The ⁶M terms of i⁷ with Coulomb repulsion in a trap: a test of Hund's first rule by pair counting

Seven electrons occupy the 26 states of one l = 6 shell, without spin–orbit coupling. With n_λ the number of pairs of orbital angular momentum λ,
H = 100 n₀ + 52 n₁ + 40 n₂ + 17 n₃ + 11 n₄ − 4 n₅ − 6 n₆ − 16 n₇ − 14 n₈ − 20 n₉ − 11 n₁₀ − 12 n₁₁ + 32 n₁₂,
scaled and rounded from Coulomb repulsion between nodeless oscillator orbitals, less its monopole part. Bound E, the lowest of the 72 ⁶M terms, and compare it with the term that Hund's rules pick.

Bounds are rounded outwards (lower ones down, upper ones up), the certificate's collected terms down, and the distance to Hund's term up. Gaps and percentages come from the printed numbers.

Hund's term ⁸(L = 21) occurs once and contains the determinant with m = 6, 5, 4, 3, 2, 1, 0 up. That has n₁ = 3/13, n₃ ≈ 0.881, n₅ ≈ 1.95, n₇ ≈ 3.51, n₉ ≈ 5.67 and n₁₁ ≈ 8.75, so, from the unrounded numbers, E(⁸(L = 21)) ≈ −255.44.

Minimizing ⟨H⟩ over mean n_λ ≥ 0, under conditions that every state obeys, bounds E from below. Of the 21 pairs, spin 5/2 makes Y = n₁ + n₃ + n₅ + n₇ + n₉ + n₁₁ = S(S + 1)/2 + 3·7·5/8 = 35/2 triplets. L = 9 fixes X = 2 n₁ + 6 n₂ + 12 n₃ + 20 n₄ + 30 n₅ + 42 n₆ + 56 n₇ + 72 n₈ + 90 n₉ + 110 n₁₀ + 132 n₁₁ + 156 n₁₂ at 90 + 7·5·42 = 1560. So E ≥ −367.6, at n₇ = 267/34, n₈ = 7/2 and n₉ = 164/17. The squares of the charge and spin multipoles of rank k ≤ 12 can't be negative: G_k = 7 + 2 Σ R_k n_λ ≥ 0 and G′_k = 21 + 2 (Σ_(λ odd) − 3 Σ_(λ even)) R_k n_λ ≥ 0, with the 6j symbol R_k = 13(−1)^λ{6 6 λ; 6 6 k}. With v particles unpaired (the seniority), the quasi-spin Casimir gives n₀ = (7 − v)(21 − v)/52. The levels divide into 5 with v = 5 and 67 with v = 7, so n₀ ≤ 8/13.

Each step imposes the violated condition that raises the bound most. Bounds come from the unrounded minima.
1. G₂ = 7 + (770 n₀ + 715 n₁ + 609 n₂ + 460 n₃ + 280 n₄ + 85 n₅ − 105 n₆ − 266 n₇ − 370 n₈ − 385 n₉ − 275 n₁₀ + 484 n₁₂)/385 is −11.4 there. Imposing G₂ ≥ 0 gives E ≥ −253.7, at n₅ ≈ 1.837, n₆ = 7/2, n₇ ≈ 9.337 and n₁₁ ≈ 6.326.
2. G₄ = 7 + (47124 n₀ + 35904 n₁ + 17136 n₂ − 2907 n₃ − 17297 n₄ − 20880 n₅ − 12600 n₆ + 3066 n₇ + 16542 n₈ + 16632 n₉ − 1584 n₁₀ − 22869 n₁₁ + 9801 n₁₂)/23562 is −1.42 there. Imposing G₄ ≥ 0 gives E ≥ −249.2, at n₅ ≈ 4.20, n₆ ≈ 0.681, n₇ ≈ 7.28, n₈ ≈ 2.82 and n₁₁ ≈ 6.02. In its place, G₅ (which was −5.1) would give −249.9.
3. G₅ = 7 − (5236 n₀ + 3366 n₁ + 578 n₂ − 1700 n₃ − 2320 n₄ − 1107 n₅ + 903 n₆ + 1974 n₇ + 930 n₈ − 1375 n₉ − 1749 n₁₀ + 1936 n₁₁ − 484 n₁₂)/2618 is −2.4 there. Imposing G₅ ≥ 0 gives E ≥ −248.4, at n₅ ≈ 4.22, n₆ ≈ 1.85, n₇ ≈ 5.77, n₈ ≈ 1.65, n₉ ≈ 1.86 and n₁₁ ≈ 5.66.
Now all 24 hold. For a certificate, subtract the conditions with rounded multipliers, collect terms, and give all 21 pairs the lowest coefficient:
H ≥ H − 14.5 G₂ − 2.6 G₄ − 0.304 G₅ + 4.97 (Y − 35/2) + 0.0414 (X − 1560)
≥ −273.387 + 66.408 n₀ + 26.553 n₁ + 15.488 n₂ + 5.265 n₃ + 2.921 n₄ + 1.186 n₅ + 1.188 n₆ + 1.197 n₇ + 1.198 n₈ + 1.201 n₉ + 3.882 n₁₀ + 1.183 n₁₁ + 19.092 n₁₂
≥ −273.387 + 21·1.183 ≥ −248.6. The unrounded certificate, which isn't printed, proves the stronger −248.4.

The best ⁶M vector in 608 determinants, with n_λ ≈ 0.001, 0.26, 0.17, 1.18, 0.64, 2.52, 1.12, 4.49, 1.36, 3.80, 0.22, 5.26, 0.001, gives E ≤ −201.7. Its excess of 46.9 over −248.6 comes from the certificate's terms (multiplier times value in the unrounded state), led by 14.5·1.51 for G₂ (47%), 2.6·3.17 for G₄ (18%), 25.37·0.257 for n₁ (14%), 4.082·1.18 for n₃ (10%) and 14.305·0.168 for n₂ (5%). The linear program (6 ms) leaves a gap of 87% of 53.8, that vector's distance to ⁸(L = 21). For O cubic in the fermion operators, O†O + OO† ≥ 0 has no three-body part. These T1 and T2 conditions (0.3 s) raise the bound to −223.4 (gap 40%).
So 32.0 ≤ E − E(⁸(L = 21)) ≤ 53.8, with the lower bound from the run with T1 and T2, whose own certificate isn't printed. The ⁶M terms obey Hund's first rule, as is proved from step 1 on.

Lower and upper bounds on the lowest term of each of these types, measured from ⁸(L = 21):
term | how many | linear program | + T1, T2 | at most
⁶H | 62 | 9.5 | 36.0 | 63.4
⁶I | 68 | 9.0 | 35.2 | 62.8
⁶K | 71 | 8.4 | 34.2 | 59.3
⁶L | 73 | 7.7 | 33.2 | 58.9
⁶M | 72 | 7.0 | 32.0 | 53.8
⁶N | 70 | 6.1 | 30.7 | 52.4
⁶O | 66 | 5.2 | 29.2 | 52.2
⁶Q | 61 | 4.2 | 27.7 | 51.3
⁶R | 55 | 3.2 | 26.0 | 49.1